Sharing out the kinetic energy in Be₂H₄¹¹⁺ as a piece of the body-centred cubic lattice

Nuclei 1–6, of charges 4, 1, 1, 1, 1, 4, are fixed at (0,0,0), (1,1,1), (2,2,0), (3,1,1), (4,2,0) and (5,3,1), in units of 0.5/√3. An electron in ℝ³, at distances r₁, …, r₆ from them, has H = −½Δ − 4/r₁ − 1/r₂ − 1/r₃ − 1/r₄ − 1/r₅ − 4/r₆ in atomic units. How well do fragments of fewer than 6 nuclei bound its ground energy E from below?

Bounds are rounded outwards (lower ones down, upper ones up). Gaps, and the percentages of them closed, come from the printed bounds.

The point group Ci makes the sites within {1,6}, {2,5} and {3,4} equivalent. The distances are
site | to 1 | to 2 | to 3 | to 4 | to 5 | to 6
1 | 0 | 0.5 | 0.816 | 0.957 | 1.29 | 1.71
2 | 0.5 | 0 | 0.5 | 0.577 | 0.957 | 1.29
3 | 0.816 | 0.5 | 0 | 0.5 | 0.577 | 0.957

If H is an average of Hamiltonians with charges on fewer sites, E is at least the average of their ground energies, since H's ground state is a trial state for each of these fragments. If each fragment's weight is shared among its images under Ci, it's enough to match the total charges 8 on {1,6}, 2 on {2,5} and 2 on {3,4}. Single atoms do best with charge 12 each and the weights 2/3, 1/6 and 1/6, which gives E ≥ −72. For more sites, a search with linear programs picks weights, and charges in steps of 0.5. Beyond pairs it skips some sets of sites, favouring the most spread out. Pairs are certified in spheroidal coordinates, larger fragments by Birman–Schwinger.

With nearest-neighbour pairs:
−½Δ − 8.5/r₁ − 2/r₂ (sites 0.5 apart) ≥ −40.16, weight 2/19
−½Δ − 9/r₁ − 2/r₂ ≥ −44.53, weight 7/19
−½Δ − 9/r₁ − 2.5/r₂ ≥ −45.55, weight 8/19
−½Δ − 9.5/r₃ − 9.5/r₄ (sites 0.5 apart) ≥ −66.74, weight 2/19
The charges add up: (2/19)(8.5) + (7/19)(9) + (8/19)(9) = 8 on {1,6}; (2/19)(2) + (7/19)(2) + (8/19)(2.5) = 2 on {2,5}; (2/19)(19) = 2 on {3,4}. So E ≥ −(2/19)(40.16) − (7/19)(44.53) − (8/19)(45.55) − (2/19)(66.74) ≥ −46.84.

With all pairs:
−½Δ − 6/r₁ − 6/r₄ (sites 0.957 apart) ≥ −24.79, weight 1/3
−½Δ − 6/r₁ − 6/r₅ (sites 1.29 apart) ≥ −22.77, weight 1/3
−½Δ − 6/r₁ − 6/r₆ (sites 1.71 apart) ≥ −21.54, weight 1/3
The charges add up: (1/3)(6) + (1/3)(6) + (1/3)(12) = 8 on {1,6}; (1/3)(6) = 2 on {2,5}; (1/3)(6) = 2 on {3,4}. So E ≥ −(1/3)(24.79) − (1/3)(22.77) − (1/3)(21.54) ≥ −23.04.

With triples:
−½Δ − 3.5/r₁ − 3/r₂ − 4.5/r₅ (sites 0.5, 1.29, 0.957 apart) ≥ −17.18, weight 8/189
−½Δ − 4/r₁ − 3.5/r₂ − 5/r₅ ≥ −20.74, weight 2/21
−½Δ − 3.5/r₁ − 3/r₂ − 4.5/r₆ (sites 0.5, 1.71, 1.29 apart) ≥ −15.88, weight 55/189
−½Δ − 4.5/r₁ − 3.5/r₃ − 4.5/r₆ (sites 0.816, 1.71, 0.957 apart) ≥ −17.91, weight 4/7
The charges add up: (8/189)(3.5) + (2/21)(4) + (55/189)(8) + (4/7)(9) = 8 on {1,6}; (8/189)(7.5) + (2/21)(8.5) + (55/189)(3) = 2 on {2,5}; (4/7)(3.5) = 2 on {3,4}. So E ≥ −(8/189)(17.18) − (2/21)(20.74) − (55/189)(15.88) − (4/7)(17.91) ≥ −17.56.

With quadruples:
−½Δ − 4/r₁ − 2/r₂ − 2/r₅ − 4/r₆ (sites 0.5, 1.29, 1.71, 0.957, 1.29, 0.5 apart) ≥ −16.57, weight 1/2
−½Δ − 4/r₁ − 2/r₃ − 2/r₄ − 4/r₆ (sites 0.816, 0.957, 1.71, 0.5, 0.957, 0.816 apart) ≥ −16.14, weight 1/2
The charges add up: (1/2)(8) + (1/2)(8) = 8 on {1,6}; (1/2)(4) = 2 on {2,5}; (1/2)(4) = 2 on {3,4}. So E ≥ −(1/2)(16.57) − (1/2)(16.14) ≥ −16.36.

All 6 nuclei together, with 10 Sturmian shells each, give −16.21 ≤ E ≤ −15.93 in 1.3 s. Gaps are measured from −15.93.
fragments | site sets tried | lower | gap/(−E) | previous gap closed | added time
atoms | 3 | −72 | 352% | – | –
nearest-neighbour pairs | 3 | −46.84 | 194% | 45% | 0.7 s
all pairs | 9 | −23.04 | 45% | 77% | 0.5 s
triples | 8 | −17.56 | 10% | 77% | 15 s
quadruples | 8 | −16.36 | 2.7% | 74% | 26 s

By weight, the chosen pairs are 1.32 apart, against 0.830 over all 15 pairs. Searching again without one pair and its equivalents takes −23.04 to −35.65 for {1,6}, −23.54 for {1,4} and −23.17 for {1,5}. The pair bound lets each fragment choose its own state, with these uncertified moments:
state | ⟨−½Δ⟩ | ⟨1/r⟩ at 1,6 | ⟨1/r⟩ at 2,5 | ⟨1/r⟩ at 3,4
{1,4}, charges 6, 6 | 16.3 | 3.43 | – | 3.43
{1,5}, charges 6, 6 | 17.4 | 3.35 | 3.35 | –
{1,6}, charges 6, 6 | 17.9 | 3.29 | – | –
all 6 | 6.6 | 2.04 | 1.65 | 1.52
On average they pay 17.2 of kinetic energy for 40.2 of attraction, where the real state pays 6.6 for 22.5.

The nuclei repel by at least 60.22, so the −46.84 from nearest-neighbour pairs, unlike the atoms' bound, puts this geometry above −8, the energy of Be³⁺ and 5 distant bare nuclei.